A quantum dot of 14 unit cubes in two layers

Layer 1:
· A B C
D E F G
H I J ·

Layer 2:
· · · ·
K L · ·
M N · ·

Layers are stacked along z, with x to the right and y up the page. Bound the lowest eigenvalue λ of the continuum −∇² in the union of A to N, with ψ = 0 on its surface. How is the kinetic energy shared between the directions?

Bounds, including the ranges in percent, are rounded outwards (lower ones down, upper ones up). Gaps and those ranges come from the printed bounds.

Enlarging the dot lowers λ, so the enclosing 4×3×2 box gives λ ≥ π²(1/16 + 1/9 + 1/4) ≥ 4.180. The ball of the same volume 14, with a radius just under 1.4952, lies lower too (Faber–Krahn), so λ ≥ π²/1.4952² ≥ 4.414. Along a wall-to-wall chord of length ℓ, the kinetic energy is at least π²/ℓ² per unit probability. Summed over the axis-parallel chords through a point, 1/ℓ² is 1/16 + 1/9 + 1/4 = 61/144 in E; 1/9 + 1/9 + 1/4 = 17/36 in I; 1/16 + 1/4 + 1/4 = 9/16 in D; 1/9 + 1/4 + 1/4 = 11/18 in H; 1/4 + 1/4 + 1/4 = 3/4 in K, L, M and N; 1/16 + 1/9 + 1 = 169/144 in F; and no less in A, B, C, G and J. So λ ≥ 61π²/144 ≥ 4.180.

A plane section, which costs at least its own lowest level (certified separately), can replace two of the chords. Each cube then pays for its section and for the chord normal to it.

normal | sections and their lower bounds | a cheapest cube | λ ≥
x | AEILN 4.69; DHKM 4.93; BFJ 10.96; CG 12.33 | E: 4.69 + π²/16 | 5.30
y | DEFGKL, HIJMN 4.69; ABC 10.96 | E: 4.69 + π²/9 | 5.78
z | ABCDEFGHIJ 2.31; KLMN 4.93 | D: 2.31 + π²/4 | 4.77

The inscribed 2×2×2 box DEHIKLMN gives λ ≤ 3π²/4 ≤ 7.403. A better trial state mixes the normalized ground states of two boxes, each extended by zero: u₁ on DEHIKLMN (2×2×2, level 7.403) and u₂ on ABEFIJ (2×3×1, level 13.44). Where they overlap, (∫uᵢuⱼ, ∫∇uᵢ·∇uⱼ) is (0.154, 0.170) for u₁u₂. These are rounded to the safe side, and ψ = 5u₁ + u₂ has ∫ψ² ≥ 27.54 and ∫|∇ψ|² ≤ 200.215, so λ ≤ 7.270.

Hersch's method gives each shared face its own number p, and adds p∫ψ² over that face to the energy on one side and −p∫ψ² on the other, which changes nothing in total. Each cube then separates into intervals with these Robin coefficients at their ends (∞ at walls), and λ is at least the lowest cube's level. The table gives each interval's two coefficients and its ground state, with rounded constants and coordinates measured within the cube, and adds up the exact levels, each rounded down.

cube | x ends: ground state | y | z | level ≥
A | (∞, 1.5): sin(2.17x) | (−2.8, ∞): sinh(2.78(1−y)) | (∞, ∞): sin(πz) | 4.72 − 7.72 + 9.86 = 6.86
B | (−1.5, 1.9): sinh(1.48(1−x) + 1.0) | (−1.2, ∞): sinh(0.790(1−y)) | (∞, ∞): sin(πz) | −2.20 − 0.63 + 9.86 = 7.03
C | (−1.9, ∞): sinh(1.80(1−x)) | (−0.9, ∞): sin(0.542(1−y)) | (∞, ∞): sin(πz) | −3.24 + 0.29 + 9.86 = 6.91
D | (∞, −0.4): sin(1.26x) | (0.1, ∞): sin(1.63(1−y)) | (∞, 0.1): sin(1.63z) | 1.59 + 2.66 + 2.66 = 6.91
E | (0.4, 2): sin(1.30(1−x) + 0.57) | (0.1, 2.8): sin(1.24(1−y) + 0.42) | (∞, 0.6): sin(1.88z) | 1.67 + 1.52 + 3.53 = 6.72
F | (−2, 2.6): sinh(1.99(1−x) + 1.0) | (0.2, 1.2): cos(1.04y − 0.19) | (∞, ∞): sin(πz) | −3.97 + 1.09 + 9.86 = 6.98
G | (−2.6, ∞): sinh(2.57(1−x)) | (∞, 0.9): sin(1.99y) | (∞, ∞): sin(πz) | −6.61 + 3.97 + 9.86 = 7.22
H | (∞, −0.2): sin(1.43x) | (∞, −0.1): sin(1.50y) | (∞, 0): sin(πz/2) | 2.05 + 2.26 + 2.46 = 6.77
I | (0.2, 2.3): sin(1.24(1−x) + 0.49) | (∞, −0.1): sin(1.50y) | (∞, 0.3): sin(1.74z) | 1.53 + 2.26 + 3.03 = 6.82
J | (−2.3, ∞): sinh(2.25(1−x)) | (∞, −0.2): sin(1.43y) | (∞, ∞): sin(πz) | −5.06 + 2.05 + 9.86 = 6.85
K | (∞, −0.3): sin(1.35x) | (0.1, ∞): sin(1.63(1−y)) | (−0.1, ∞): sin(1.50(1−z)) | 1.82 + 2.66 + 2.26 = 6.74
L | (0.3, ∞): sin(1.74(1−x)) | (0.1, ∞): sin(1.63(1−y)) | (−0.6, ∞): sin(1.05(1−z)) | 3.03 + 2.66 + 1.10 = 6.79
M | (∞, −0.2): sin(1.43x) | (∞, −0.1): sin(1.50y) | (0, ∞): cos(πz/2) | 2.05 + 2.26 + 2.46 = 6.77
N | (0.2, ∞): sin(1.69(1−x)) | (∞, −0.1): sin(1.50y) | (−0.3, ∞): sin(1.35(1−z)) | 2.85 + 2.26 + 1.82 = 6.93

Hence λ ≥ 6.72, set by E, which beats the planes' 5.78. Subdividing tightens this. Each row below uses the optimal p on its grid for the lower bound, and Rayleigh–Ritz with piecewise triquadratic functions for the upper one. Graded parts grow as 1:3:5 from both ends.

parts per side | numbers p | functions | lower | upper | gap/upper | time
1 | 21 | 45 | 6.81 | 7.17 | 5.0% | 10 ms
2 equal | 252 | 595 | 6.91 | 7.09 | 2.5% | 50 ms
4 equal | 2352 | 5895 | 6.989 | 7.065 | 1.1% | 0.6 s
4 graded | 2352 | 5895 | 7.008 | 7.061 | 0.75% | 0.7 s
6 graded | 8316 | 21275 | 7.031 | 7.058 | 0.38% | 6.7 s

Let T be the ground state's kinetic energy along one axis. Multiplying that term by t is the same as dividing lengths along the axis by √t, and the new level is at most 7.058 + (t − 1)T.

axis | t | lower | upper | hence
x | 0.64 | 6.259 | 6.298 | T ≤ 2.22
x | 1.44 | 7.873 | 7.946 | T ≥ 1.85
y | 0.64 | 6.187 | 6.229 | T ≤ 2.42
y | 1.44 | 7.987 | 8.056 | T ≥ 2.11
z | 0.64 | 5.970 | 6.035 | T ≤ 3.03
z | 1.44 | 8.172 | 8.219 | T ≥ 2.53

With 7.031 ≤ λ ≤ 7.058, T is 26% to 32% of λ along x (the best trial state has 29.3%), 29% to 35% of λ along y (the best trial state has 32.4%) and 35% to 44% of λ along z (the best trial state has 38.3%).